A Landau-level droplet of seven spin-polarized fermions at L = 66 with dipolar repulsion: bounds from smaller clusters

Seven spin-polarized fermions in the plane are restricted to one Landau level, with orbitals of angular momentum 0, 1, 2, … and total angular momentum L = 66, which leaves 11,044 states. A pair of relative angular momentum m (odd) has the energy V_m = 2(2m − 3)!!/(2m)!!, which is 1/r³ in the lowest level, scaled. Bound the least interaction energy E.

Bounds are rounded outwards (lower ones down, upper ones up), the certificate's constant down, and the first term of each S(x) up. Gaps come from the printed numbers.

The energy is Σ V_m n_m, where n_m ≥ 0 is the mean number of pairs with that m, so conditions on the n_m bound it from below. The m of the 21 pairs sum to 7/2 times the part of L that isn't in the centre of mass, so Σ m n_m ≤ 7·66/2 = 231, a mean m ≤ 11. The optimum, on the convex hull of V_m, is n₁₁ = 21, with V₁₁ ≈ 0.01602, so E ≥ 21·0.01602 → 0.33.

The guiding-centre structure factor at wave number √x is a mean square. Averaged over directions, that says S(x) = 3.5 exp(x/2) + Σ n_m L_m(x) ≥ 0, with Laguerre's L_m. With the first term rounded up, that optimum has S(0.3) ≈ 4.07 + 21·(−0.465) ≈ −5.7. Imposing it at 19 points up to x = 5 gives 0.65, at n₅ ≈ 7.70, n₇ ≈ 5.76, n₁₉ ≈ 3.13 and n₂₁ ≈ 4.42 (rounded afterwards). The rounded certificate is V_m ≥ 0.098 − 0.00464 m + 0.0169 L_m(0.3) + 0.0619 L_m(0.4) for m = 1, 3, …, 65, so E ≥ 21·0.098 − 0.00464·231 − 0.0169·4.07 − 0.0619·4.28 ≥ 0.65.

Clusters give another bound. Let e_k(M) be the least energy of k particles with angular momentum M. Any k of the seven have the same energy per pair as the whole, and a mean internal M ≤ 66(k − 1)/6, so the lower convex hull of e_k over all M ≤ 66 bounds that energy. Only M near the mean are listed, but the hull also takes in the others, bounded by diagonalization or by the hull for k − 1.
k = 3, mean M ≤ 22: for M = 17 to 27, e₃ ≥ 0.1009, 0.0739, 0.0739, 0.0739, 0.0571, 0.0571, 0.0571, 0.0459, 0.0459, 0.0459, 0.0379. The hull rests on M = 21 and 24, so E ≥ (21/3)·[(2/3)·0.0571 + (1/3)·0.0459] ≥ 0.37.
k = 4, mean M ≤ 33: for M = 28 to 38, e₄ ≥ 0.2064, 0.2064, 0.1618, 0.1618, 0.1592, 0.1592, 0.1303, 0.1303, 0.1286, 0.1286, 0.1078. The hull rests on M = 30 and 34, so E ≥ (21/6)·[(1/4)·0.1618 + (3/4)·0.1303] ≥ 0.48.

From above, the best single configuration, in the orbitals 0, 1, 11, 12, 13, 14, 15, has n₁, n₃, …, n₁₅ ≈ 1.64, 2.09, 3.48, 2.87, 2.72, 1.69, 0.76, 0.58 and, from all its unrounded n_m, E ≤ 2.32. Diagonalization gives 0.004, 4.38, 3.17, 2.12, 1.74, 1.57, 1.39, 1.22 and E ≤ 0.92.
bound | largest matrix | E ≥ | gap/0.92 | time
pairs | 1 | 0.33 | 64% | –
pairs and S(x) | 1 | 0.65 | 29% | 50 ms
k = 3 | 61 | 0.37 | 60% | 20 ms
k = 4 | 588 | 0.48 | 48% | 0.3 s

For L = 63 to 68, the best of these methods, rerun at each L, put E in [0.70, 0.94], [0.68, 0.94], [0.67, 0.94], [0.65, 0.92], [0.63, 0.90], [0.62, 0.86].